Closing an energy window from both sides: 6 electrons in 6 orbitals of the singlet [C]=BC with its C1–B–C3 angle at 165°

The singlet C₂H₃B (SMILES [C]=BC, with its heavy atoms numbered from the left), with its C1–B–C3 angle set to 165°. Its heavy atoms lie in the xy plane. Bond lengths in Å: C1–B 1.33; B–C3 1.57. We keep 6 electrons in 6 localized RHF/cc-pVDZ orbitals, and freeze the other 14. Filled in the mean field: 1 = σ(B–C3), 2 = sp(C1), 3 = πz(C1–B). Empty: 4 = p(B), 5 = πz*(C1–B), 6 = σ*(B–C3).

H = Σ h_pq E_pq + ½ Σ (pq|rs)(E_pq E_rs − δ_qr E_ps), where E_pq = a_p†a_q + b_p†b_q, and a and b annihilate up and down electrons. Our bounds are for this finite model, defined by these rounded integrals, with h_pq = h_qp, (pq|rs) = (qp|rs) = (rs|pq) and all others zero. Repulsion integrals under 3 were replaced by their mean field. All energies are in millihartree.
h11 = −2370, h22 = −2253, h33 = −2183, h44 = −1906, h55 = −1916, h66 = −1464, h12 = 17, h14 = 22, h16 = −138, h24 = −24, h26 = −33, h35 = −111, h46 = −4
(11|11) = 655, (11|22) = 209, (11|33) = 303, (11|44) = 427, (11|55) = 358, (11|66) = 597, (22|22) = 619, (22|33) = 407, (22|44) = 272, (22|55) = 409, (22|66) = 217, (33|33) = 447, (33|44) = 365, (33|55) = 436, (33|66) = 309, (44|44) = 500, (44|55) = 393, (44|66) = 429, (55|55) = 458, (55|66) = 361, (66|66) = 590
(13|13) = 11, (14|14) = 33, (15|15) = 23, (16|16) = 133, (23|23) = 31, (24|24) = 9, (25|25) = 44, (26|26) = 4, (34|34) = 12, (35|35) = 116, (36|36) = 10, (45|45) = 16, (46|46) = 38, (56|56) = 27
(11|12) = 9, (11|14) = −5, (11|16) = −31, (11|24) = −10, (11|26) = −14, (11|35) = −88, (22|14) = −4, (22|16) = 33, (22|24) = 31, (22|26) = 29, (22|35) = 132, (22|46) = −5, (33|12) = −3, (33|14) = −4, (33|16) = 57, (33|24) = 6, (33|26) = 12, (33|35) = 41, (33|46) = −6, (44|12) = −3, (44|14) = 5, (44|16) = 78, (44|24) = −15, (44|35) = −68, (44|46) = 5, (55|12) = −3, (55|16) = 65, (55|24) = 5, (55|26) = 10, (55|35) = 18, (66|12) = 7, (66|16) = −37, (66|24) = −10, (66|26) = −12, (66|35) = −84
(12|16) = −6, (13|15) = −15, (13|25) = 3, (13|36) = 10, (13|56) = −16, (14|24) = −8, (14|35) = −3, (14|46) = 33, (15|25) = −9, (15|36) = −14, (15|56) = 24, (16|26) = 6, (16|35) = −21, (23|25) = 33, (23|45) = 4, (23|56) = 3, (24|35) = 16, (24|46) = −8, (25|34) = 3, (25|36) = 5, (25|56) = −6, (26|35) = 12, (34|45) = −12, (35|46) = −3, (36|56) = −16

We want a narrow window on the energy E of the lowest singlet. Is the lower bound or the trial state more at fault? The variational 2-RDM (two-electron reduced density matrix) lower bound, or bootstrap, is a semidefinite program. Its unknowns are the one- and two-body moments (expectation values), and it minimizes ⟨H⟩ under conditions that the true state meets. The moments that it finds, the minimizer, need not be those of any state. They can be taken real, and averaged over spin rotations and the changes of orbitals' signs that leave H unchanged. We start with the sum rules ⟨N⟩ = 6, ⟨E_pq N⟩ = 6⟨E_pq⟩ and ⟨S²⟩ = 0, and with ⟨O†O⟩ ≥ 0 for every O that removes two electrons (the P condition), adds two (Q) or moves one (G). At each step we try further conditions, going on to larger ones, up to a limit, if none gains much. We shortlist them by their results, and from that list keep the cheapest that gains at least two thirds as much as the best. We then try some larger trial states, and take the smallest that would gain more than that condition did. As if full CI were out of reach, we allow at most 148 coefficients.

For orbital 1, say, α1 = a1†a1, β1 = b1†b1, α1′ = 1 − α1, n1 = E11, m1 = 2 − n1, S1 is its spin, and z1, s1 and d1 project on zero, single and double occupation. A configuration lists the number of electrons in each orbital. The upper bound comes from a cheap configuration-interaction (CI) trial state, here CI in the configurations 222000, 220020, 022002, 202020 and 121011, at −8329.226. Its main configurations, with their weights rounded down, are 222000 96.9%, 220020 2.2%, 022002 0.51%, 202020 0.13%, 121011 0.10%. We start from the minimizer's likeliest configuration, and add others, now and later, in order of their gains in perturbation theory. Numbers are computed in floating point unless they are called proved. Proved bounds are rounded outwards. Unproved energies and gains can be off by 1 in their last digit, as we round them so that they add up. Working uses the printed numbers, an expectation value given without working uses the unrounded moments, and a 0 may be a small number rounded.

Step 1. P, Q and G give −8335.361, which leaves a gap of 6.135. We show a few of the moments, rounded, in units of 10⁻⁴. We mostly pick ones that differ a lot from the trial state's, or that a test below depends on.
moment | meaning | trial state | minimizer
m2 | holes in sp(C1) | 28 | 92
n4 | electrons in p(B) | 0 | 95
z1 | σ(B–C3) empty | 52 | 75
m1n4 | holes in σ(B–C3) times electrons in p(B) | 0 | 98
m1n6 | holes in σ(B–C3) times electrons in σ*(B–C3) | 217 | 273
E31E65 | electrons from σ(B–C3) to πz(C1–B) and from πz*(C1–B) to σ*(B–C3) | 141 | 200
E42E53 | electrons from sp(C1) to p(B) and from πz(C1–B) to πz*(C1–B) | 0 | −967
Against the trial state, the minimizer changes the terms of H that move no electrons by +7.61. Among the others, it saves most on moving two electrons from sp(C1) and πz(C1–B) to p(B) and πz*(C1–B) (−3.01), then a pair from σ(B–C3) to p(B) (−2.29), then a pair from σ(B–C3) to σ*(B–C3) (−1.68).
With K = n4 + n5 + n6 electrons excited, ⟨K(K − 1)⟩/⟨K⟩ would be 1 for double excitations alone. It is 1.00 in the trial state and 1.52 in the minimizer, whose excitations come in larger bunches.

Erdahl's T1 condition is ⟨O†O + OO†⟩ ≥ 0 for any sum O of products of three annihilators. The three-body terms cancel. T2 is like T1, but for products of a creator followed by two annihilators. The negative eigenvalues of the whole T1 matrix, over spin orbitals, add up to −714 in those units, with most weight on products of the orbitals 146 (11%), 156 (9%), 235 (8%) and 135 (7%). Those of T2 add up to −3584, led by 5†35 (4%), 1†26 (3%), 3†16 (3%) and 5†34 (3%).

To find the numbered tests, we scan thousands of simple inequalities at the minimizer, and pick a few that it breaks, favouring short ones with a large estimated gain.

(1) X = α4 + β6 − α1′ takes integer values, so X(X − 1) ≥ 0.
⟨½X(X − 1)⟩ = ⟨α1′ − α1′α4 − α1′β6 + α4β6⟩ = 76 − 25 − 68 + 9 = −8, which is impossible. The trial state gives 2.4.

(2) This tests the amplitude for moving two electrons from σ(B–C3) and πz*(C1–B) to πz(C1–B) and σ*(B–C3) with the T2 operators u = b1†a1a6 and v = b3†a1a5, writing (u,v) for ⟨u†v + vu†⟩.
(u,u) = ⟨α1β1′α6 + α1′β1α6′⟩ = ⟨α1′ − α1′β1′ − α1′α6 + β1′α6⟩ = 76 − 75 − 68 + 68 = 1
(v,v) = ⟨α1β3′α5 + α1′β3α5′⟩ = ⟨α1′ − α1′β3′ − α1′α5 + β3′α5⟩ = 76 − 21 − 30 + 237 = 262
(u,v) = ⟨−a6†b3†b1a5⟩ = −53
For O = 7u + v, (O,O) = 49(1) + 262 + 14(−53) = −431, which is impossible. The trial state gives 31.

T2′ extends T2 by letting each of its two squares add its own single annihilators, on any of the same orbitals, to O. Braces limit O to some orbitals. Three sets in braces give the orbitals for each of O's three factors. Doublet or quartet limits O to that spin. We can ask that a few orbitals have a positive reduced density matrix, with only the electron numbers and spins that the other orbitals can complete. Its higher moments are new unknowns, shared with any other condition on those orbitals.
A condition's cost is its number of Lagrange multipliers: one for an equation or inequality, and r(r + 1)/2 for each spin block with r rows, which makes 2034 for P, Q and G. Its least eigenvalue is that of its matrix at the current minimizer, in the moments' units, with a row for each distinct product of operators. Its gain is the rise in the bound when we add it and solve again. A density matrix has a row for each allowed state. Higher moments are chosen to make the least eigenvalue as large as possible, even where kept conditions share them.
To search for good orbitals for a type of condition, we estimate the gains of many choices, solve with up to three of the most promising, and list the best. Other candidates may just take the orbitals of a numbered test. In all we solve with 15 conditions, and list 7.
condition | cost | least eigenvalue | gain
(2) with any coefficients | 3 | −9.4 | 0.369
quartet T2 on {1,2,4} | 45 | −16 | 0.287
quartet T2 on {1,3,6}†{1,6}{5,6} | 45 | −10 | 0.509
T2 on {1,3}†{1}{5,6} | 46 | −9.4 | 0.389
T2′ on {1,5} | 81 | −4.0 | 0.023
density matrix of {1,4,6} | 105 | −0.75 | 0.537
T2 on {1,2,3}†{1}{3,5,6} | 216 | −13 | 0.582
We keep quartet T2 on {1,3,6}†{1,6}{5,6}, and the gap falls to 5.626.

We can also lower the upper bound. The trial state has 6 coefficients, one for each spin-adapted configuration, and we try some with more.
trial state | coefficients | fall in energy
the same CI with 211110 and 022200 added | 9 | 1.445
CI with no singly occupied orbital (DOCI) | 20 | 0.314
CI with a fixed number of electrons in each group of orbitals (2 in {1,6}, 2 in {2,4}, 2 in {3,5}) | 37 | −0.002
multireference CISD (up to two electrons moved from 222000 or 220020) | 85 | 3.147
We move to the same CI with 211110 and 022200 added, at −8330.671, and the gap falls to 4.181.

Step 2. The unit is now 10⁻⁵.
moment | meaning | trial state | minimizer
d5 | πz*(C1–B) doubly occupied | 2369 | 2501
n4 | electrons in p(B) | 196 | 1010
m1n5 | holes in σ(B–C3) times electrons in πz*(C1–B) | 100 | 1281
S3·S5 | spin correlation of πz(C1–B) and πz*(C1–B) | −55 | −226
E53 | an electron from πz(C1–B) to πz*(C1–B) | 0 | −1445
⟨K(K − 1)⟩/⟨K⟩ is 1.49, against 1.00 in the trial state.

The negative eigenvalues of T1 add up to −6235, led by 156 (10%), 146 (9%), 235 (8%) and 135 (7%). Those of T2 add up to −31237, led by 5†35 (4%), 5†34 (4%), 5†24 (3%) and 3†16 (3%).

(3) The spin of πz(C1–B) can couple to πz*(C1–B) only while that holds one electron, and S3·S5 is −¾ in a singlet and ¼ in a triplet. So S3·S5 ≥ −¾ s5.
⟨¾ s5 + S3·S5⟩ = ¾(262) + (−226) = −29.5, which is impossible. The trial state gives 87. Mixing in 29.5/116.5 ≈ 25% of the trial state would repair it, so alone it can close at most that much of the gap.

(4) W = S3·S5 − S2·S5 vanishes unless πz*(C1–B) has an unpaired electron. If only orbital 3 has one too, W ≥ −¾, and if only 2 has, W ≥ −¼. If both have, W is 0 in the quartet and ±½√3 in the doublets. So, rounding down, W ≥ −⅞ s5.
⟨⅞ s5 + S3·S5 − S2·S5⟩ = ⅞(262) + (−226) − 71 ≈ −68, which is impossible. The trial state gives 92.

We solve with 16 conditions, and list 9.
condition | cost | least eigenvalue | gain
(3) alone | 1 | – | 0.010
density matrix of {3,5} | 15 | −5.0 | 0.010
quartet T2 on {1,2,3,5}†{3,6}{5,6} | 78 | −72 | 0.130
T2′ on {3,5} | 81 | −20 | 0.010
density matrix of {2,3,5} | 105 | −4.5 | 0.136
density matrix of {1,4,6} | 105 | −5.7 | 0.333
(4) for every choice of orbitals | 120 | – | 0.053
T2 on {1,2,3}†{1}{3,5,6} | 216 | −96 | 0.171
quartet T2 on {1,3,5,6} | 300 | −132 | 0.477
We keep the density matrix of {1,4,6}, and the gap falls to 3.848.

trial state | coefficients | fall in energy
the same CI with 020022, 211011, 022020 and 220200 added | 14 | 0.938
CISD (up to two electrons moved from 222000) | 55 | 1.258
CI with at most two singly occupied orbitals | 110 | −0.667
multireference CISD (up to two electrons moved from 222000, 220020 or 022002) | 112 | 1.776
We move to the same CI with 020022, 211011, 022020 and 220200 added, at −8331.609, and the gap falls to 2.910.

Step 3.
moment | meaning | trial state | minimizer
d5 | πz*(C1–B) doubly occupied | 2425 | 2553
d6 | σ*(B–C3) doubly occupied | 530 | 587
n4 | electrons in p(B) | 244 | 796
m1n5 | holes in σ(B–C3) times electrons in πz*(C1–B) | 203 | 1184
E53 | an electron from πz(C1–B) to πz*(C1–B) | 0 | −1409
Against the trial state, the minimizer changes the terms of H that move no electrons by +4.18. Among the others, it saves most on moving an electron from πz(C1–B) to πz*(C1–B) (−1.34), then two electrons from sp(C1) and πz(C1–B) to p(B) and πz*(C1–B) (−0.99), then two electrons from σ(B–C3) and sp(C1) to p(B) (−0.84).
⟨K(K − 1)⟩/⟨K⟩ is 1.39, against 1.02 in the trial state.

The negative eigenvalues of T1 add up to −4104, led by 156 (11%), 234 (7%), 146 (6%) and 235 (6%). Those of T2 add up to −22448, led by 5†35 (4%), 5†34 (4%), 5†24 (4%) and 3†16 (4%).

(5) This tests the amplitude for moving two electrons from σ(B–C3) and πz*(C1–B) to πz(C1–B) and σ*(B–C3) with the T2 operators u = b6†a1a6 and v = b5†a3a6.
(u,u) = ⟨α1α6β6′ + α1′α6′β6⟩ = ⟨α6 − α1′α6 + α1′β6 − α6β6⟩ = 626 − 606 + 610 − 587 = 43
(v,v) = ⟨α3β5′α6 + α3′β5α6′⟩ = ⟨α6 + α3′β5 − α3′α6 − β5α6⟩ = 626 + 2344 − 108 − 203 = 2659
(u,v) = ⟨−a3†b6†b5a1⟩ = −449
For O = 6u + v, (O,O) = 36(43) + 2659 + 12(−449) = −1181, which is impossible. The trial state gives 662.

(6) X = α3′ + β5 + β6 − α5 − α6 takes integer values, so X(X − 1) ≥ 0.
⟨½X(X − 1)⟩ = ⟨α5 + α6 − α3′α5 + α3′β5 − α3′α6 + α3′β6 − α5β5 + α5α6 − β5α6 − α5β6 + β5β6 − α6β6⟩ = 2676 + 626 − 2483 + 2344 − 108 + 137 − 2553 + 165 − 203 − 203 + 165 − 587 = −24, which is impossible. The trial state gives 8.6. So alone it can close at most 24/32.6 ≈ 74% of the gap.

We solve with 14 conditions, and list 8.
condition | cost | least eigenvalue | gain
(6) alone | 1 | – | 0.011
(5) with any coefficients | 3 | −32 | 0.090
T2 on {5,6}†{6}{1,3} | 46 | −43 | 0.104
density matrix of {3,5,6} | 105 | −3.1 | 0.044
quartet T2 on {1,3,5,6} | 300 | −125 | 0.480
quartet T2 on {1,2,3,5,6}†{1,5,6}{3,5,6} | 465 | −152 | 0.812
T2 on {1,2,6}†{3,5}{1,2,6} | 837 | −206 | 0.797
density matrix of {1,3,5,6} | 860 | −5.1 | 0.885
We keep quartet T2 on {1,2,3,5,6}†{1,5,6}{3,5,6}, and the gap falls to 2.098.

trial state | coefficients | fall in energy
the same CI with 112020, 112200, 221010 and 212100 added | 18 | 0.488
the same CI with 112020, 112200, 221010, 212100, 112002, 210120, 202200 and 020220 added | 22 | 0.685
multireference CISD (up to two electrons moved from 222000 or 220020) | 85 | 0.764
CISDT (up to three electrons moved from 222000) | 120 | 0.429
The condition gained more, so the trial state stays.

Step 4.
moment | meaning | trial state | minimizer
n4 | electrons in p(B) | 244 | 673
m1m2 | holes in σ(B–C3) times holes in sp(C1) | 0 | 706
m1n4 | holes in σ(B–C3) times electrons in p(B) | 209 | 717
E53 | an electron from πz(C1–B) to πz*(C1–B) | 0 | −1410
E13E65 | electrons from πz(C1–B) to σ(B–C3) and from πz*(C1–B) to σ*(B–C3) | 69 | 244
⟨K(K − 1)⟩/⟨K⟩ is 1.27, against 1.02 in the trial state.

The negative eigenvalues of T1 add up to −2595, led by 134 (10%), 256 (8%), 146 (7%) and 235 (6%). Those of T2 add up to −14548, led by 2†13 (5%), 1†25 (4%), 5†24 (4%) and 3†26 (3%).

(7) This tests the amplitude for moving two electrons from πz(C1–B) and πz*(C1–B) to σ(B–C3) and σ*(B–C3) with the T1 operators u = a1a4a6 and v = a3a4a5.
(u,u) = ⟨α1α4α6 + α1′α4′α6′⟩ = ⟨α1′ − α1′α4 − α1′α6 + α4α6⟩ = 731 − 182 − 586 + 61 = 24
(v,v) = ⟨α3α4α5 + α3′α4′α5′⟩ = ⟨α3′ − α3′α4 − α3′α5 + α4α5⟩ = 2510 − 112 − 2445 + 127 = 80
(u,v) = ⟨a1†a6†a5a3⟩ = 60
For O = 3u − 2v, (O,O) = 9(24) + 4(80) − 12(60) = −184, which is impossible. The trial state gives 244. So alone it can close at most 184/428 ≈ 43% of the gap.

We solve with 17 conditions, and list 9.
condition | cost | least eigenvalue | gain
(7) alone | 1 | – | 0.025
T1 on {4}{1,3}{5,6} | 46 | −17 | 0.031
T2 on {1,2,4}†{1,2}{1,4} | 276 | −79 | 0.045
T2′ on {1,2,4} | 606 | −91 | 0.047
quartet T2 on {1,2,4,5}†{1,3,4,5}{2,3,4,5} | 820 | −94 | 0.145
density matrix of {1,3,4,6} | 860 | −2.8 | 0.413
density matrix of {1,3,5,6} | 860 | −1.4 | 0.241
T2 on {1,2,3,4,5,6}†{3,5}{2,4,5} | 2676 | −95 | 0.145
all of T1 | 2695 | −115 | 0.759
We keep all of T1, and the gap falls to 1.339.

trial state | coefficients | fall in energy
the same CI with 112020 and 112200 added | 16 | 0.259
the same CI with 112020, 112200, 221010, 212100, 112002, 210120, 202200 and 020220 added | 22 | 0.685
CISD (up to two electrons moved from 222000) | 55 | 0.320
multireference CISD (up to two electrons moved from 222000, 220020 or 022002) | 112 | 0.838
We move to multireference CISD (up to two electrons moved from 222000, 220020 or 022002), at −8332.447, and the gap falls to 0.501.

Step 5. The unit is now 10⁻⁴.
moment | meaning | trial state | minimizer
n4 | electrons in p(B) | 41 | 56
m1m2 | holes in σ(B–C3) times holes in sp(C1) | 4 | 29
m1n5 | holes in σ(B–C3) times electrons in πz*(C1–B) | 25 | 59
E53 | an electron from πz(C1–B) to πz*(C1–B) | −148 | −145
E62E53 | electrons from sp(C1) to σ*(B–C3) and from πz(C1–B) to πz*(C1–B) | −256 | −329
Against the trial state, the minimizer changes the terms of H that move no electrons by +1.00. Among the others, it saves most on moving an electron from πz(C1–B) to πz*(C1–B) (−0.28), then two electrons from sp(C1) and πz(C1–B) to πz*(C1–B) and σ*(B–C3) (−0.18), then two electrons from sp(C1) and πz(C1–B) to p(B) and πz*(C1–B) (−0.18).

The whole T1 matrix has hardly any negative part. The negative eigenvalues of T2 add up to −202, led by 5†35 (7%), 5†34 (6%), 1†16 (4%) and 6†36 (4%).

We solve with 11 conditions, and list 5.
condition | cost | least eigenvalue | gain
density matrix of {1,2,4,6} | 860 | −0.13 | 0.114
density matrix of {1,3,4,6} | 860 | −0.05 | 0.021
quartet T2 on {1,2,3,5,6} | 1275 | −1.4 | 0.090
T2′ on {2,3,5,6} | 2928 | −0.83 | 0.007
T2′ on {1,5,6}†{1,2,3,5}{1,3,5,6} | 3625 | −1.9 | 0.062
The last addition has cut the gain of the density matrix of {1,3,4,6} from 0.413 to 0.021. We keep the density matrix of {1,2,4,6}, and the gap falls to 0.387.

trial state | coefficients | fall in energy
the same CI with 111210, 201210 and 102021 added | 116 | 0.016
the same CI with 111210, 201210, 102021, 111111, 012120, 002220, 201111 and 010122 added | 126 | 0.024
The condition gained more, so the trial state stays.

We stop here, as the conditions' gains have become small next to their total so far.

These five additions cost 4170. Leaving out each addition in turn would lose 0.000, 0.000, 0.126, 0.304 and 0.114. So the density matrix of {1,4,6}, for one, could now be dropped. For comparison, with the last trial state, P, Q and G would leave 0.738 with all of T1 at a cost of 2695, or 0.049 with all of T2′ at a cost of 30201.

For the conditions that we kept, the Lagrange multipliers write H as a constant plus terms with nonnegative expectation values (a sum-of-squares certificate, too long to print). Rounding them and the trial state, checking in exact arithmetic and rounding the result outwards proves −8332.834 ≤ E ≤ −8332.446.
Evaluating the certificate in the trial state shows where the remaining gap is, rounded so as to add up: 0.009 in P, 0.046 in Q, 0.146 in G, 0.091 in quartet T2 on {1,2,3,5,6}†{1,5,6}{3,5,6}, 0.074 in all of T1 and 0.021 in the density matrix of {1,2,4,6}. The other conditions have under 0.001 each. Full CI, which is affordable here, gives −8332.474, so 0.027 of the gap is the trial state's own error.